Magnetization steps of spins 1/2 on a polyhedron of 20 triangles and 3 quadrilaterals

All 15 sites have spin s = 1/2. H = Σ J Sᵢ·Sⱼ over 36 bonds:
J = 1 on the path 1–2–…–15, 1–4, 1–9, 1–13, 2–4, 2–9, 3–8, 3–9, 4–13, 4–14, 5–8, 5–14, 6–8, 6–14, 7–10, 7–14, 8–10, 9–11, 10–12, 10–15, 11–13, 12–15, 13–15
Bound the lowest energy E(S) of each total spin. With M the total Sᶻ, which M are provably the ground state's in H − hM?

Bounds on E(S) are rounded outwards (lower ones down, upper ones up), and the largest ε is rounded up. Gaps, steps and percentages come from the printed numbers.

The polarized state has E(15/2) = 36×0.25 = 9. A magnon Σ uᵢS⁻ᵢ lowers this by ε if εuᵢ = Σⱼ J sⱼ(uᵢ − uⱼ). Here Σⱼ J sⱼ is 2 on {1,2,3,5,6,7,11,12,15} and 3 on {4,8,9,10,13,14}, which leads to ε(ε − 3/2)(ε − 5/2)²(ε − 7/2)(ε⁵ − 13ε⁴ + (257/4)ε³ − 149ε² + 159ε − 963/16)² = 0. The largest ε is just under 4.0501 (2-fold). Magnons are bosons whose hard cores and SᶻSᶻ repulsion (J > 0) only raise the energy, so E(15/2 − k) ≥ 9 − 4.0501k, and ε is the saturation field.

For S = 9/2, split H − 3.75M into solvable pieces, whose minima add up to a lower bound. S(A) sums the spins on the sites A, and a ⊗ b → c gives the sizes of two spins and of their sum. M′ is a piece's own M:
  0.5 S₄·S(3,5) − 0.75M′ is least at 1/2 ⊗ 1 → 1/2: 0.5×(−1) − 0.75×(1/2) = −0.875; likewise S₈·S(3,5), S₉·S(1,11), S₁₀·S(7,15), S₁₃·S(1,11) and S₁₄·S(7,15)
  0.25 S(1,2,4)² − 0.75M′ is least at spin 1/2: 0.25×0.75 − 0.75×(1/2) = −0.1875; likewise S(2,3,9)², S(5,6,14)², S(6,7,8)², S(10,11,12)² and S(12,13,15)²
  0.25 S(1,2,9)² − 0.75M′ is least at spin 1/2: 0.25×0.75 − 0.75×(1/2) = −0.1875; likewise S(2,3,4)², S(5,6,8)², S(6,7,14)², S(10,12,15)² and S(11,12,13)²
  0.25 S(1,4,13)² − 0.75M′ is least at spin 1/2: 0.25×0.75 − 0.75×(1/2) = −0.1875; likewise S(3,8,9)², S(4,5,14)², S(7,8,10)², S(9,10,11)² and S(13,14,15)²
  0.25 S(4,13,14)² is least at spin 1/2: 0.25×0.75 = 0.1875; likewise S(8,9,10)²
Bonds in several pieces get their full J: 2×0.5 = 1 on 1–2, 1–4, 1–9, 1–13, 2–4, 4–13 (and bonds equivalent by symmetry). The pieces' fields total 5×0.75 = 3.75 on 1, 3, 4, 5, 7…11, 13, 14, 15; 4×0.75 = 3 on 2, 6, 12. The field missing on single spins costs at most 3×0.75×(1/2) = 1.125. Subtract the squares' s(s+1) terms, 11.25. The sum is −6×0.875 − 6×0.1875 − 6×0.1875 − 6×0.1875 + 2×0.1875 − 1.125 − 11.25 = −20.625, so at M = S, E(S) ≥ −20.625 + 3.75S.

A moment bound minimizes ⟨H⟩ requiring only ⟨O†O⟩ ≥ 0 for spin polynomials O of a given degree, and that S² acts as S(S+1) in the moments used. From degree 2 it also uses two facts about a sector's lowest state: ⟨[H, Sᵢ·Sⱼ×Sₖ]⟩ = 0, and ⟨[O, [H, O]]⟩ ≥ 0 for O = Σ c Sᵢ·Sⱼ. At S = 9/2 the sizes are 21 (<0.1 s) and 735 (2 s) moments. Certified bounds on E(S), with the pieces retuned for each S:
S | multiplets | magnons ≥ | pieces ≥ | degree 1 ≥ | degree 2 ≥ | trial ≤
13/2 | 14 | 4.949 | 4.625 | −3.777 | 4.838 | 4.950
11/2 | 90 | 0.899 | 0.250 | −6.637 | 1.015 | 1.270
9/2 | 350 | −3.151 | −3.750 | −8.863 | −2.076 | −1.815
7/2 | 910 | −7.201 | −7.000 | −10.542 | −4.477 | −4.001
5/2 | 1638 | −11.251 | −9.000 | −11.758 | −6.219 | −5.773
3/2 | 2002 | −15.301 | −9.000 | −12.540 | −7.322 | −6.849
1/2 | 1430 | −19.351 | −9.000 | −12.890 | −7.852 | −7.255

Relative to the spectrum's width, about 9 + 7.255 = 16.255, the worst gaps to the trial energies are 74% for magnons (at S = 1/2), 20% for pieces (at S = 5/2), 54% for degree 1 (at S = 13/2) and 3.7% for degree 2 (at S = 1/2).

M = S is lowest wherever its trial energy − hS is below the lower bound − hS′ of every other spin S′. That proves these steps below saturation:
  M = 9/2 between h = −1.815 + 4.477 = 2.662 and 1.015 + 1.815 = 2.83
  M = 11/2 between h = 1.27 + 2.076 = 3.346 and 4.949 − 1.27 = 3.679
  M = 13/2 between h = 4.95 − 1.015 = 3.935 and 9 − 4.95 = 4.05
The widest of these, at 11/15 of the full M, spans 8.2% of the saturation field. The table leaves M = 1/2, 3/2, 5/2 and 7/2 undecided.